Free energy of a spin-1/2 Heisenberg cluster of seven sites

Quantum spins a, b, c, d, e, f, g of size 1/2 have H = ΣJ S·S′ = −2 (a·b + a·f + d·e + e·f) + b·c + c·d + c·e + c·f + c·g. With ħ and Boltzmann's constant 1, bound F = −T ln Z at T = 1.

Bounds are rounded outwards (lower ones down, upper ones up), and the gaps between them come from the printed numbers.

There are 2⁷ = 128 states. With X = S(S + 1) = 3/4, the means mₙ of Hⁿ over them are m₁ = 0, m₂ = ΣJ²XX′/3 = (4×4×(3/4)² + 5×(3/4)²)/3 = 63/16 and, with two triangles, cde and cef, m₃ = (2/3)ΣΠ(JX) − ΣJ³XX′/6 = (2/3)(−2×27/32) − (−243/16)/6 = 45/32. Exact integer traces give the next ones as 10101/256, 8685/256, 2209011/4096, 6790959/8192.

Adding angular momenta, −2 a·(b + f) ≥ −1, c·(b + d + e + f + g) ≥ −7/4 and −2 e·(d + f) ≥ −1, so H ≥ −15/4. Likewise −2 a·(b + f) ≤ 2, c·(b + d + e + f + g) ≤ 5/4 and −2 e·(d + f) ≤ 2, so H ≤ 21/4.

Z/128 is the mean over the spectrum of φ(x) = exp(−x), whose derivatives alternate in sign. A Gauss, Radau or Lobatto rule replaces the spectrum by a few weighted nodes with the same first K moments. It fixes none, one or both of those two ends as nodes, and the others are the roots of an orthogonal polynomial. By Hermite's remainder it overestimates Z if it has a node at −15/4, and otherwise underestimates it.
K = 2: Radau gives (7/32) φ(−15/4) + (25/32) φ(21/20) ≈ 9.301 + 0.273, so F ≥ −7.112.
   Radau gives (7/8) φ(−3/4) + (1/8) φ(21/4) ≈ 1.852 + 0.001, so F ≤ −5.468.
K = 3: Lobatto gives (203/1356) φ(−15/4) + 0.7861 φ(2/7) + (107/1668) φ(21/4) ≈ 6.366 + 0.591 + 0.0003, so F ≥ −6.792.
   Gauss, from the roots of 112x² − 40x − 441, gives 0.54481 φ((5 − 2√778)/28) + 0.4552 φ((5 + 2√778)/28) ≈ 3.3416 + 0.0519, so F ≤ −6.073.
K = 4: Radau, from the roots of 5136x² − 11840x − 9717, gives 0.098271 φ(−15/4) + 0.63778 φ(−0.6419) + 0.26395 φ(2.947) ≈ 4.179 + 1.212 + 0.014, so F ≥ −6.540.
   Radau, from the roots of 9744x² + 10528x − 27861, gives 0.38798 φ(−2.3154) + 0.5765 φ(1.235) + 0.03550 φ(21/4) ≈ 3.930 + 0.168 + 0.0002, so F ≤ −6.262.
K = 5: Lobatto, from the roots of 278736x² − 297240x − 626017, gives 0.08201 φ(−15/4) + 0.535841 φ(−1.05747) + 0.3621 φ(2.124) + 0.02001 φ(21/4) ≈ 3.4872 + 1.5427 + 0.0433 + 0.0001, so F ≥ −6.477.
   Gauss, from the roots of x³ − 0.6097x² − 9.803x + 0.9943, gives 0.22685 φ(−2.8951) + 0.5979 φ(0.1009) + 0.1752 φ(3.404) ≈ 4.103 + 0.541 + 0.006, so F ≤ −6.388.
K = 6: Radau, from the roots of x³ − 3.375x² − 3.428x + 6.226, gives 0.06974 φ(−15/4) + 0.3927 φ(−1.529) + 0.4325 φ(1.059) + 0.1051 φ(3.845) ≈ 2.965 + 1.812 + 0.150 + 0.002, so F ≥ −6.448.
   Radau, from the roots of x³ + 0.98617x² − 8.0789x − 3.5687, gives 0.16393 φ(−3.1761) + 0.5594 φ(−0.4290) + 0.2630 φ(2.619) + 0.01367 φ(21/4) ≈ 3.927 + 0.859 + 0.019 + 7×10⁻⁵, so F ≤ −6.421.

Twenty traces took <0.01 s. Gaps are relative to −T ln 128 − F, which is 1.58 at the last row's midpoint, and K = 11 is skipped.
K | F ≥ | F ≤ | gap
6 | −6.448 | −6.421 | 1.7%
7 | −6.4399 | −6.4334 | 0.41%
8 | −6.4366 | −6.4351 | 0.095%
9 | −6.43621 | −6.43593 | 0.018%
10 | −6.436068 | −6.436016 | 0.0033%
12 | −6.4360525 | −6.4360512 | 8.2×10⁻⁵%
For the lower bound at K = 6, the bond-by-bond floor −23/4 gives −6.505, and the floor −3.72 from a certified diagonalization gives −6.447.

The susceptibility has χT = tr M²e^(−H/T)/Z, with M = ΣSᶻ. The same rules bound that trace, on the spectrum weighted by M², and it is divided by the opposite bound on Z. The mean of M² over all states is ΣX/3 = 7/4, that of M²H is (2/9)ΣJXX′ = −3/8, and higher powers of H give 397/64, −135/64, 63195/1024, −42513/2048. With K = 12:
T | F ≥ | F ≤ | χT ≥ | χT ≤
4 | −19.882 | −19.881 | 1.824 | 1.825
2 | −10.604 | −10.603 | 1.876 | 1.877
1 | −6.437 | −6.436 | 2.010 | 2.011
1/2 | −4.808 | −4.807 | 2.362 | 2.365
1/4 | −4.198 | −4.187 | 2.66 | 2.82